Blume–Capel model on the breathing square lattice, with J₁, J₂, h and D

The infinite breathing square lattice has sites (0,0), (3,0), (0,3), (3,3), repeated with periods (7,0) and (0,7), with metric R² = x² + y². Each site has a spin S = 0 or ±1, and H = Σ J SᵢSⱼ + Σ D Sᵢ² − Σ h Sᵢ, counting each pair once, with couplings labelled by symmetry class.

class | R² | example | pairs per site
1 | 9 | (0,0) to (3,0) | 1
2 | 16 | (−4,0) to (0,0) | 1

Bound the ground-state energy per site, E₀, for (J₁, J₂, h, D) = (6, −1, 11, 2), (4, 2, 2, 3) and (−3, 2, 1, 2).

With spatial averages M = ⟨S⟩, Q = ⟨S²⟩ and C = ⟨SᵢSⱼ⟩, the energy per site is E = J₁C₁ + J₂C₂ − hM + DQ. An inequality that holds in every state of a small cluster can be averaged over all the cluster's symmetry images. That makes it a linear constraint on these moments in any configuration, periodic or not. Below, a, b, c, … are the values on a cluster's sites, in order, and brackets give the classes of their pairs. Each step adds a constraint that the last optimum violates, and minimizes E again. The steps were picked from a wider search, with the final certificate known.

For (6, −1, 11, 2), E = −11M + 2Q + 6C₁ − C₂. Term by term, E ≥ −18 at the moments (M, Q, C₁, C₂) = (1, 0, −1, 1).
On the site a (0,0), the integer N = a has ⟨N⟩ = M and ⟨N²⟩ = Q, so N(N−1) ≥ 0 gives L₁ = −M + Q ≥ 0. It was −1 at the last optimum; now linear programming gives E ≥ −16 at (1, 1, −1, 1).
On (0,0), (3,0) [in class 1], (a+b−1)(a+b−2) ≥ 0 gives L₂ = 1 − 3M + Q + C₁ ≥ 0. It was −2; now E ≥ −26/3 at (1/3, 1, −1, 1).
On the sites of L₂, (a+b)(a+b−1) ≥ 0 gives L₃ = −M + Q + C₁ ≥ 0. It was −1/3; now E ≥ −15/2 at (1/2, 1, −1/2, 1).
On the sites of L₂, −a − b + ab ≥ −1 in all 3² states, so L₄ = 1 − 2M + C₁ ≥ 0. It was −1/2; now E ≥ −11/2 at (1/2, 1/2, 0, 1).
On (−4,0), (0,0) [in class 2], (b−a)(b−a−1) ≥ 0 gives L₅ = Q − C₂ ≥ 0. It was −1/2; now E ≥ −5 at (1/2, 1/2, 0, 1/2).
The certificate is E + 5 = L₃ + 5L₄ + L₅, in which no term is negative. From above, a search of periodic cells suggests S = −1 where x + y ≡ 0 mod 2; otherwise S = +1 (8-site cell). Per cell SᵢSⱼ sums to −8 over 8 and 8 over 8 pairs, and the moments are (0, 1, −1, 1), so E₀ = −5.
Relative to the ordering energy (a uniformly random configuration’s energy minus this one’s), 4/3 + 5 = 19/3, the gap went 205%, 174%, 58%, 39%, 7.9%, 0, and dropping one constraint reopens it to 16% (L₃), 39% (L₄) or 7.9% (L₅). The simpler choice of S = +1 where x + y ≡ 3 mod 7; otherwise S = 0 (4-site cell) has moments (1/2, 1/2, 0, 0), so the certificate's nonzero term is L₅ = 1/2, and it lies 1/2 above the lower bound.

For (4, 2, 2, 3), E = −2M + 3Q + 4C₁ + 2C₂. With L₁ to L₅, E ≥ −4 at (−1, 0, −1, −1).
On the sites of L₂, (a+b)(a+b+1) ≥ 0 gives L₆ = M + Q + C₁ ≥ 0. It was −2; now E ≥ −3 at (0, 1, −1, −1).
The certificate is E + 3 = (5/2)L₃ + (1/2)L₆ + (1 + C₁) + 2(1 + C₂). Take S = −1 where x + y ≡ 3 mod 7; otherwise S = +1 (4-site cell). Per cell SᵢSⱼ sums to −4 over 4 and −4 over 4 pairs, which matches the optimum, so E₀ = −3.
Relative to the ordering energy, 2 + 3 = 5, the gap went 20%, 0, and dropping one constraint reopens it to 15% (L₃) or 20% (L₆). For general couplings the multipliers are (h + D)/2 on L₃, (D − h)/2 on L₆, J₁ − D on (1 + C₁) and J₂ on (1 + C₂). Varying J₂ alone, the proof holds for J₂ ≥ 0. Below 0 the structure is beaten by S = −1 where x + y ≡ 0 mod 2; otherwise S = +1 (8-site cell), with moments (0, 1, −1, 1).

For (−3, 2, 1, 2), E = −M + 2Q − 3C₁ + 2C₂. With L₁ to L₆, E ≥ −5 at (0, 0, 1, −1).
On the sites of L₅, (a+b)(a+b−1) ≥ 0 gives L₇ = −M + Q + C₂ ≥ 0. It was −1; now E ≥ −4 at (−1, 0, 1, −1).
On the sites of L₂, (a−b)(a−b−1) ≥ 0 gives L₈ = Q − C₁ ≥ 0. It was −1; now E ≥ −3 at (0, 1, 1, −1).
The certificate is E + 3 = L₇ + L₈ + 2(1 − C₁) + (1 + C₂). Take S = −1 where x + y ≡ 0, 3, 6 mod 14; otherwise S = +1 (8-site cell). Per cell SᵢSⱼ sums to 8 over 8 and −8 over 8 pairs, which matches the optimum, so E₀ = −3.
Relative to the ordering energy, 4/3 + 3 = 13/3, the gap went 46%, 23%, 0, and dropping one constraint reopens it to 23% (L₇) or 23% (L₈). As Q = 1 + L₈ − (1 − C₁), and Q ≤ 1 always, any configuration within ε of E₀ has 1 − (1/2)ε ≤ Q ≤ 1.

The searches whose results were kept took 0.09 s.